Sobolev-type inequalities for a three-term power-law potential in three dimensions

(a) A particle in three dimensions has H = −∇² + V with V = r³/4 + r²/4 − 6/r (ħ²/2m = 1). E₀ is its lowest energy. Bound E₀ from below by integrals over the classically allowed region.
(b) As in (a), with V = r³/4 + 9r² − 6/r.

Bounds are rounded outwards (lower ones down, upper ones up), and integrals are rounded up. Gaps and percentages come from the rounded numbers as printed.

(a) The ground state has no node, so work among radial states. Here ∇²ψ = ψ″ + 2ψ′/r, with weight r².

On the line, a well −v binds with energy at most κ², where κ^(2p − 1) = Cₚ∫vᵖ, C₁ = 1/2, C₂ = 3/16 and C₃ = 5/36 (Keller's sharp form of Sobolev's inequality). In the variable ln r, H ≥ μ says that the well r²(μ − V) binds with κ ≤ 1/2. V increases, so for μ = V(R) it is enough that Cₚ∫r^(2p − 1)(μ − V)ᵖ dr over (0, R) is at most (1/2)^(2p − 1).

With r = Rs, μ − V = a(1 − s³) + b(1 − s²) + k(1/s − 1), where a = R³/4, b = R²/4 and k = 6/R. Let Iₚ = ∫r^(2p − 1)(μ − V)ᵖ over (0, R).

I₁ = R²(3a/10 + b/4 + k/2) = 3R⁵/40 + R⁴/16 + 3R. At R = 0.33, with each term rounded up, that is at most 0.0003 + 0.0008 + 0.99 = 0.9911, within the allowed 1, so E₀ ≥ (1/4)·0.33³ + (1/4)·0.33² − 6/0.33 > −18.146.

I₂ = R⁴(9a²/140 + 13ab/126 + 5ak/42 + b²/24 + bk/10 + k²/12) = 9R¹⁰/2240 + 13R⁹/2016 + R⁸/384 + 5R⁶/28 + 3R⁵/20 + 3R². At R = 0.46, with each term rounded up, that is at most 0.0001 + 0.0001 + 0.0001 + 0.0017 + 0.0031 + 0.6348 = 0.6399, within the allowed 2/3, so E₀ ≥ (1/4)·0.46³ + (1/4)·0.46² − 6/0.46 > −12.967.

I₃ = R⁶(a³/60 + 73a²b/1848 + 13a²k/330 + 269ab²/8580 + 74abk/1155 + 4ak²/105 + b³/120 + 11b²k/420 + 9bk²/280 + k³/60) = R¹⁵/3840 + 73R¹⁴/118272 + 269R¹³/549120 + R¹²/7680 + 13R¹¹/880 + 37R¹⁰/1540 + 11R⁹/1120 + 12R⁷/35 + 81R⁶/280 + 18R³/5. At R = 0.39, with each term rounded up, that is at most 0.0001 + 0.0001 + 0.0001 + 0.0001 + 0.0001 + 0.0001 + 0.0001 + 0.0005 + 0.0011 + 0.2136 = 0.2159, within the allowed 9/40, so E₀ ≥ (1/4)·0.39³ + (1/4)·0.39² − 6/0.39 > −15.332.

Upper bound. The mean energy of any trial state is at least E₀. The state ψ = e^(−ar) has ⟨rⁿ⁺¹⟩/⟨rⁿ⟩ = (n + 3)/(2a), and kinetic energy a². So ⟨H⟩ = a² + 15/(8a³) + 3/(4a²) − 6a, which has a minimum near a = 3.06, and a = 3 gives E₀ ≤ 9 + 5/72 + 1/12 − 18 = −637/72 < −8.847.

So −12.967 ≤ E₀ ≤ −8.847, a gap of 44% of the kinetic energy (9.34). Numerically (uncertified) E₀ ≈ −8.8543. On the same scale the lower bounds −18.146, −12.967 and −15.332 miss it by 99%, 44% and 69%, and the upper by 0.078%.

(b) With r = Rs, μ − V = a(1 − s³) + b(1 − s²) + k(1/s − 1), where a = R³/4, b = 9R² and k = 6/R.

I₁ = R²(3a/10 + b/4 + k/2) = 3R⁵/40 + 9R⁴/4 + 3R. At R = 0.32, with each term rounded up, that is at most 0.0003 + 0.0236 + 0.96 = 0.9839, within the allowed 1, so E₀ ≥ (1/4)·0.32³ + 9·0.32² − 6/0.32 > −17.9.

I₂ = R⁴(9a²/140 + 13ab/126 + 5ak/42 + b²/24 + bk/10 + k²/12) = 9R¹⁰/2240 + 13R⁹/56 + 27R⁸/8 + 5R⁶/28 + 27R⁵/5 + 3R². At R = 0.43, with each term rounded up, that is at most 0.0001 + 0.0002 + 0.004 + 0.0012 + 0.0794 + 0.5547 = 0.6396, within the allowed 2/3, so E₀ ≥ (1/4)·0.43³ + 9·0.43² − 6/0.43 > −12.3.

I₃ = R⁶(a³/60 + 73a²b/1848 + 13a²k/330 + 269ab²/8580 + 74abk/1155 + 4ak²/105 + b³/120 + 11b²k/420 + 9bk²/280 + k³/60) = R¹⁵/3840 + 219R¹⁴/9856 + 7263R¹³/11440 + 243R¹²/40 + 13R¹¹/880 + 333R¹⁰/385 + 891R⁹/70 + 12R⁷/35 + 729R⁶/70 + 18R³/5. At R = 0.37, with each term rounded up, that is at most 0.0001 + 0.0001 + 0.0001 + 0.0001 + 0.0001 + 0.0001 + 0.0017 + 0.0004 + 0.0268 + 0.1824 = 0.2119, within the allowed 9/40, so E₀ ≥ (1/4)·0.37³ + 9·0.37² − 6/0.37 > −15.0.

Upper bound. The state ψ = e^(−ar) has ⟨rⁿ⁺¹⟩/⟨rⁿ⟩ = (n + 3)/(2a), and kinetic energy a². So ⟨H⟩ = a² + 15/(8a³) + 27/a² − 6a, which has a minimum near a = 3.60, and a = 7/2 gives E₀ ≤ 49/4 + 15/343 + 108/49 − 21 = −8921/1372 < −6.5.

So −12.3 ≤ E₀ ≤ −6.5, a gap of 46% of the kinetic energy (12.5). Numerically (uncertified) E₀ ≈ −6.69. On the same scale the lower bounds −17.9, −12.3 and −15.0 miss it by 90%, 45% and 66%, and the upper by 1.5%.